A one-dimensional cluster ABCD with contact forces

The real line holds one particle A of mass 2, one particle B of mass 5, one particle C of mass 2 and one particle D of mass 2. H = Σpᵢ²/2mᵢ + Σgᵢⱼδ(xᵢ − xⱼ) over six pairs (ħ = 1), where g(AB) = −3, g(AC) = −3, g(AD) = −1, g(BC) = −2, g(BD) = −4 and g(CD) = −3. Is ABCD stable, and where is the bottom E of its spectrum?

Decimal bounds, including those on the margin of stability, are rounded outwards (lower ones down, upper ones up). Percentages come from the printed bounds.

A pair of reduced mass μ has the cusp exp(−κ|x|), with κ = −μg: κ(AB) = 3 × 10/7 = 30/7, κ(AC) = 3 × 1 = 3, κ(AD) = 1 × 1 = 1, κ(BC) = 2 × 10/7 = 20/7, κ(BD) = 4 × 10/7 = 40/7 and κ(CD) = 3 × 1 = 3. So AB is bound at −½ × 30/7 × 3 = −45/7, AC is bound at −½ × 3 × 3 = −9/2, AD is bound at −½ × 1 × 1 = −1/2, BC is bound at −½ × 20/7 × 2 = −20/7, BD is bound at −½ × 40/7 × 4 = −80/7 and CD is bound at −½ × 3 × 3 = −9/2.

Hall–Post: the internal kinetic energy is the sum of the pairs' relative ones with weights (mᵢ + mⱼ)/11, and each weight divides that pair's energy. That gives E ≥ −(45/7)/(7/11) − (9/2)/(4/11) − (1/2)/(4/11) − (20/7)/(7/11) − (80/7)/(7/11) − (9/2)/(4/11) = −23001/392 ≥ −58.6761.

Barta: E is at least the least Hψ/ψ of any positive ψ. The product ψ of the six cusps cancels every δ, and decays in each gap at the rate a = Σκ of the pairs spanning it. With vᵢ = −∂ᵢ ln ψ/mᵢ, the twelve orderings up to reflection have
ordering | a | v | Hψ/ψ = −Σ½mv² | probability
ABCD | 58/7, 88/7, 68/7 | −29/7, −6/7, 10/7, 34/7 | −2187/49 | 0.1002
ABDC | 58/7, 88/7, 62/7 | −29/7, −6/7, 13/7, 31/7 | −2061/49 | 0.1099
ACBD | 58/7, 78/7, 68/7 | −29/7, −10/7, 2/7, 34/7 | −43 | 0.1131
ACDB | 58/7, 78/7, 90/7 | −29/7, −10/7, −6/7, 18/7 | −1787/49 | 0.0854
ADBC | 58/7, 16, 62/7 | −29/7, −27/7, 10/7, 31/7 | −2781/49 | 0.0864
ADCB | 58/7, 16, 90/7 | −29/7, −27/7, 11/7, 18/7 | −2501/49 | 0.0595
BACD | 90/7, 88/7, 68/7 | −18/7, 1/7, 10/7, 34/7 | −2067/49 | 0.0646
BADC | 90/7, 88/7, 62/7 | −18/7, 1/7, 13/7, 31/7 | −1941/49 | 0.0708
BCAD | 90/7, 16, 68/7 | −18/7, −11/7, 22/7, 34/7 | −2571/49 | 0.0507
BDAC | 90/7, 78/7, 62/7 | −18/7, 6/7, 8/7, 31/7 | −1871/49 | 0.0799
CABD | 62/7, 78/7, 68/7 | −31/7, −8/7, 2/7, 34/7 | −313/7 | 0.1058
CBAD | 62/7, 16, 68/7 | −31/7, −10/7, 22/7, 34/7 | −2851/49 | 0.0737
The least value, in CBAD, proves E ≥ −2851/49 ≥ −58.1837. The probabilities go as 1/Πa, and averaging with their unrounded values gives E ≤ −45.2715.

The v need not be a gradient. Squaring ∂ᵢ + mᵢvᵢ proves E ≥ −max Σ½mv² whenever the separation speeds of two neighbours, before and after their exchange, add up to at least −2g: 6 for AB, 6 for AC, 2 for AD, 4 for BC, 8 for BD and 6 for CD. The optimum rounds to this, with v reversed and negated in mirror images.
ordering | v | Σ½mv²
ABCD | −4.18, −0.84, 1.33, 4.96 | 45.6069
ABDC | −4.09, −1.09, 2.21, 4.58 | 45.55885
ACBD | −4.42, −1.44, 0.39, 4.87 | 45.70715
ACDB | −4.55, −1.97, −0.65, 2.87 | 45.59815
ADBC | −3.8, −3.4, 1.3, 3.93 | 45.6699
ADCB | −3.99, −3.51, 1.17, 2.54 | 45.7381
BACD | −2.69, −0.03, 1.83, 4.91 | 45.54815
BADC | −2.76, 0.24, 1.87, 4.79 | 45.5426
BCAD | −2.49, −1.19, 2.95, 4.47 | 45.59975
BDAC | −2.83, 0.98, 1.35, 4.77 | 45.55805
CABD | −4.52, −1.5, 0.53, 4.72 | 45.66105
CBAD | −3.94, −1.24, 2.73, 4.33 | 45.5694
In ABDC, for instance, AB has 3 + 3 = 6 with BADC, BD has 3.3 + 4.7 = 8 with ADBC and DC has 2.37 + 3.63 = 6 with ABCD. Hence E ≥ −45.7381.

For an upper bound, let the rate in a gap depend freely on the two groups that it separates: a = 8.3 for A–BCD, 13.3 for B–ACD, 8.8 for C–ABD, 9.6 for D–ABC, 12.9 for AB–CD, 11.7 for AC–BD and 15.3 for AD–BC.
ordering | probability, rounded to sum to 1 | v | Σ½mv² | contacts Σga
ABCD | 0.1007 | −4.15, −0.92, 1.65, 4.8 | 45.10 | −24.9 − 25.8 − 28.8 = −79.5
ABDC | 0.1098 | −4.15, −0.92, 2.05, 4.4 | 42.90 | −24.9 − 51.6 − 26.4 = −102.9
ACBD | 0.1110 | −4.15, −1.7, 0.42, 4.8 | 43.59 | −24.9 − 23.4 − 38.4 = −86.7
ACDB | 0.0801 | −4.15, −1.7, −0.8, 2.66 | 38.44 | −24.9 − 35.1 − 53.2 = −113.2
ADBC | 0.0926 | −4.15, −3.5, 1.3, 4.4 | 53.06 | −8.3 − 61.2 − 17.6 = −87.1
ADCB | 0.0613 | −4.15, −3.5, 1, 2.66 | 48.16 | −8.3 − 45.9 − 26.6 = −80.8
BACD | 0.0628 | −2.66, 0.2, 1.65, 4.8 | 43.49 | −39.9 − 38.7 − 28.8 = −107.4
BADC | 0.0685 | −2.66, 0.2, 2.05, 4.4 | 41.29 | −39.9 − 12.9 − 26.4 = −79.2
BCAD | 0.0530 | −2.66, −1, 2.85, 4.8 | 49.85 | −26.6 − 45.9 − 9.6 = −82.1
BDAC | 0.0755 | −2.66, 0.8, 1.45, 4.4 | 39.79 | −53.2 − 11.7 − 26.4 = −91.3
CABD | 0.1047 | −4.4, −1.45, 0.42, 4.8 | 44.94 | −26.4 − 35.1 − 38.4 = −99.9
CBAD | 0.0800 | −4.4, −1.3, 2.85, 4.8 | 54.75 | −17.6 − 45.9 − 9.6 = −73.1
The unrounded entries give E ≤ −45.4093, and sums of 3, 8 and 24 such functions give −45.4382, −45.4726 and −45.4952 (1.1 s).

Against E ≤ −45.4952, relative gaps are 29% for Hall–Post, 28% for Barta and 0.27% for the unrounded v, whose bound is −45.6173 (30 ms). Uncertified, the optimum's multipliers (and the trial state) give probability 0.108 (0.110) to ABDC, 0.107 (0.109) to ACBD and 0.105 (0.106) to CABD, the trial state's three likeliest orderings, while ⟨δ⟩ is 5.96 (5.97) for AB, 4.90 (4.86) for AC, 4.26 (4.30) for AD, 5.53 (5.59) for BC, 7.00 (6.97) for BD and 5.11 (5.05) for CD.

The same bound on the fragments gives thresholds of at least −24.1334 for A + BCD, at least −21.1017 for C + ABD, at least −18.3038 for D + ABC, −223/14 for AC + BD, at least −11.6392 for B + ACD, −153/14 for AB + CD and −47/14 for AD + BC. So ABCD is stable, by at least 21.3618, or about 47% of |E|.